Bottom of the lowest band, from local energies, in a square lattice with plane group p4gm

A particle in the infinite continuum has H = −∇² + V, where

V = −12 C₁ + 6 C₂
C₁ = sin 2x sin y − sin x sin 2y
C₂ = cos 4x + cos 4y

Lengths are in units of a/2π and energies of (2πħ/a)²/2m, for a square of side a. Reciprocal vectors G = (h, j) have integer entries, and |G|² = h² + j². Bound the least energy E₀, which is measured from V's mean.

Bounds are rounded outwards (lower ones down, upper ones up). Percentages come from the printed numbers.

Term by term V ≥ −(12×2 + 6×2) = −36, and subdividing the cell proves V ≥ v = −29.5. To improve on E₀ ≥ −29.5, write H = (∇ + ∇S)†·(∇ + ∇S) + ε, with S real and periodic. Here ε = V + ∇²S − |∇S|² is the local energy of exp(−S). The first term is nonnegative and annihilates exp(−S), so min ε ≤ E₀ ≤ max ε (Barta).

Build S from C₁ and C₂. Each symmetrized wave C below has −∇²C = tC, so its coefficient in ∇Cᵢ·∇Cⱼ is that in CᵢCⱼ times (tᵢ + tⱼ − t)/2.

wave | t | size at most
C₁ | 5 | 2
C₂ | 16 | 2
C₃ = cos x cos y | 2 | 1
C₄ = cos 2x + cos 2y | 4 | 2
C₅ = cos 3x cos y + cos x cos 3y | 10 | 2
C₆ = sin 3x sin 2y − sin 2x sin 3y | 13 | 2
C₇ = cos 3x cos 3y | 18 | 1
C₈ = cos 4x cos 2y + cos 2x cos 4y | 20 | 2
C₉ = sin 5x sin 2y − sin 2x sin 5y | 29 | 2
C₁₀ = cos 4x cos 4y | 32 | 1
C₁₁ = sin 6x sin y − sin x sin 6y | 37 | 2
C₁₂ = cos 8x + cos 8y | 64 | 2

C₁² = 1/2 − (1/2) C₃ − (1/4) C₄ + (1/2) C₅ − (1/4) C₂ − (1/2) C₇ + (1/4) C₈, so |∇C₁|² = 5/2 − 2 C₃ − (3/4) C₄ + (3/4) C₂ + 2 C₇ − (5/4) C₈
C₁C₂ = −(1/2) C₁ + (1/2) C₆ − (1/2) C₉ + (1/2) C₁₁, so ∇C₁·∇C₂ = −4 C₁ + 2 C₆ + 2 C₉ − 4 C₁₁
C₂² = 1 + 2 C₁₀ + (1/2) C₁₂, so |∇C₂|² = 16 − 8 C₁₂

For S = s₁C₁ + s₂C₂, ε has mean −2.5 s₁² − 16 s₂², and its terms include C₁ times −12 − 5 s₁ + 8 s₁s₂ and C₂ times 6 − 16 s₂ − 0.75 s₁².

The coefficients −2.4 and 0.375 would make ∇²S cancel V. Tuned for a term-by-term estimate, S = 0.37 C₂ gives
ε = −2.1904 − 12 C₁ + 0.08 C₂ + 1.0952 C₁₂.
The waves add up to at most 26.36 in size, so E₀ ≥ −28.6.

Tuned for the true minimum, S = −0.82 C₁ + 0.23 C₂ gives
ε = −2.5274 − 9.4088 C₁ + 1.8157 C₂ + 1.3448 C₃ + 0.5043 C₄ + 0.7544 C₆ − 1.3448 C₇ + 0.8405 C₈ + 0.7544 C₉ − 1.5088 C₁₁ + 0.4232 C₁₂.
Subdivision proves −17.1 ≤ ε ≤ 11 everywhere.

Since min ε is concave in S, it can be maximized numerically, and then proved by subdivision. The listed waves join S in order of their terms' sizes in the last ε above. The shortfall is measured from the upper end of −14.6535 ≤ E₀ ≤ −14.6534, which Ritz's method and a Schur complement give in 441 fully symmetric functions (the ground state is positive, so it has that symmetry).

waves in S | rounded coefficients of C₁, C₂ | E₀ ≥ | relative shortfall | time
C₁ and C₂ | −0.82, 0.24 | −17.1 | 17% | 45 ms
+ C₈, C₁₁ | −0.84, 0.38 | −15.8 | 7.8% | 70 ms
+ C₃, C₆, C₉ | −1.1, 0.25 | −15.57 | 6.3% | 0.1 s
+ C₄, C₅, C₇, C₁₀, C₁₂ | −1.5, 0.12 | −14.93 | 1.9% | 0.4 s
+ 12 more from the previous row's ε | −1.8, 0.15 | −14.731 | 0.53% | 2.4 s

The dual of the first row minimizes the energy over densities subject only to the uncertainty relation ⟨−∇²⟩ ≥ (25/4) ⟨C₁⟩²/⟨5/2 − 2 C₃ − (3/4) C₄ + (3/4) C₂ + 2 C₇ − (5/4) C₈⟩ and those for other mixtures of C₁ and C₂. These means are uncertified:

mean of | relaxed density | ground state
C₁ | 1.2 | 1.2
C₂ | −1.1 | −1.0
−∇² | 4.6 | 6.4

Second-order perturbation theory gives −12²×(1/2)/5 − 6²×1/16 ≈ −16.65, which is provably too low, by about 14% of |E₀|.